Pairing of 8 active spin-½ atoms in shells of a 2:1 prolate trap: quasi-spin bounds

Above six frozen levels, the model keeps three levels at ε = 0, 1, 2 (in model units), with room for Ω = 10, 10, 15 time-reversed pairs. All 8 spin-½ atoms are paired (seniority 0). With p_j pairs in level j, and S₊ = Σ S_j₊ creating a pair in any state,
H = 2 p₂ + 4 p₃ − G S₊S₋, G = 0.3.
Bound the lowest energy E in this sector.

Bounds are rounded outwards (lower ones down, upper ones up), and the terms that go into them to the safe side. Gaps come from the printed numbers, unless stated otherwise.

The levels are quasi-spins 5, 5, 15/2, with S_j₊S_j₋ = p_j(Ω_j − p_j + 1). The Fermi sea p = (4, 0, 0) gives E ≤ 0 − 0.3·(4·7) = −8.4. The total quasi-spin is ≤ 35/2, so its Casimir gives S₊S₋ ≤ 4·32 = 128 and E ≥ 0 − 0.3·128 = −38.4. The state φ that attains 128 fills each level to 4/35, and has energy (4/35)·80 − 38.4 ≤ −29.25.

Cauchy–Schwarz. With weights w = 0.358, 0.278, 0.364 of sum 1, S₊S₋ ≤ Σ S_j₊S_j₋/w_j, so H ≥ Σ f_j(p_j) with convex f_j:
f₁ = −(0.3/0.358) p(11 − p), increments −8.38, −6.70, −5.03, −3.35, …, 6.70
f₂ = 2 p − (0.3/0.278) p(11 − p), increments −8.79, −6.63, −4.47, −2.32, …, 10.63
f₃ = 4 p − (0.3/0.364) p(16 − p), increments −8.36, −6.71, −5.07, −3.42, …, 14.71
The 4 smallest increments end at −6.71 (next: −6.70) and give p = (1, 1, 2), so E ≥ −8.38 − 8.792 − 15.077 ≥ −32.25.

Schur complement. The state φ draws 4 of 35 places without replacement, so its energy variance is (4·31/34)·[280/35 − (80/35)²] ≤ 10.123. Orthogonal to φ the quasi-spin is ≤ 33/2, so S₊S₋ ≤ 3·31 and H ≥ 0 − 0.3·93 = −27.9. With φ's energy rounded down, the lower root of (−29.258 − E)(−27.9 − E) = 10.123 gives E ≥ −31.84.

Two-level pieces. Write H as a sum of two pieces, each with one step of the spectrum and a share of G, so that E is at least the sum of their minima. With q pairs above level k, a piece is tridiagonal in q, for two quasi-spins that Perron–Frobenius makes maximal.
k | piece | quasi-spins | q | lowest ≥
1 | 2 q − 0.156 S₊S₋ | 5, 25/2 | 0 to 4 | −14.865
2 | 2 q − 0.144 S₊S₋ | 10, 15/2 | 0 to 4 | −15.665
Piece 1 has diagonal (−4.368, −5.644, −6.296, −6.324, −5.728) and off-diagonal −0.156·(√700, √1152, √1242, √880). Shifted by 14.865, its pivots are 10.5, 7.60, 4.88, 2.35, 0.0098 > 0.
Piece 2 has diagonal (−9.792, −7.936, −5.504, −2.496, 1.088) and off-diagonal −0.144·(√1020, √1512, √1482, √960). Shifted by 15.665, its pivots are 5.87, 4.13, 2.57, 1.19, 0.012 > 0.
Summing both, E ≥ −30.530.

Barta. No off-diagonal element of H is positive, so E is at least the least local energy Hψ/ψ of any ψ > 0. With the amplitude Π x_j^p_j on each placement of the 4 pairs, Hψ/ψ = Σ 2ε_j p_j − G[4 + (Σ p_j/x_j)(Σ (Ω_j − p_j) x_j)]. For x = 1, 0.8093, 0.6796, the five lowest of the 15 fillings p and the highest are
(0, 0, 4): 16 − 0.3·(4 + 5.88582·25.5686) ≥ −30.348
(4, 0, 0): 0 − 0.3·(4 + 4·24.287) ≥ −30.345
(0, 4, 0): 8 − 0.3·(4 + 4.94255·25.0498) ≥ −30.343
(0, 1, 3): 14 − 0.3·(4 + 5.65·25.4389) ≥ −30.319
(0, 3, 1): 10 − 0.3·(4 + 5.1784·25.1795) ≥ −30.317
(2, 0, 2): 8 − 0.3·(4 + 4.94291·24.9278) ≥ −30.165
So E ≥ −30.348.

The projected BCS state (S₁₊ + 0.81 S₂₊ + 0.68 S₃₊)⁴|0⟩/4! has a squared norm of about 10431, the t⁴ coefficient of (1 + t)¹⁰ (1 + 0.6561 t)¹⁰ (1 + 0.4624 t)¹⁵. It has ⟨p⟩ ≈ 1.65, 1.13, 1.23 and, from unrounded values, Σ 2ε_j⟨p_j⟩ ≤ 7.15941 and ⟨S₊S₋⟩ ≥ 124.68149, so E ≤ 7.15941 − 0.3·124.68149 ≤ −30.2450. Barta's least and greatest local energies Hψ/ψ for a converged ψ > 0 (15 components, 10 ms) give −30.2452 ≤ E ≤ −30.2451, with ⟨p⟩ ≈ 1.64, 1.13, 1.22. That upper bound is a gain of 21.8451 on the sea, of which this projected state misses 0.00046%.

The column G = 0.3 gives the gap from each lower bound above to −30.2451, as a share of that gain. The other two use their own gains, and retuned, unrounded bounds.
method | G = 0.075 | G = 0.3 | G = 1.2 | time
Casimir | 259% | 37% | 8.0% | <1 ms
Cauchy–Schwarz | 11% | 9.2% | 7.1% | 30 ms
Schur | 195% | 7.3% | 0.056% | <1 ms
two-level pieces | 28% | 1.3% | 0.064% | 9 ms
Barta | 11% | 0.47% | 0.022% | 20 ms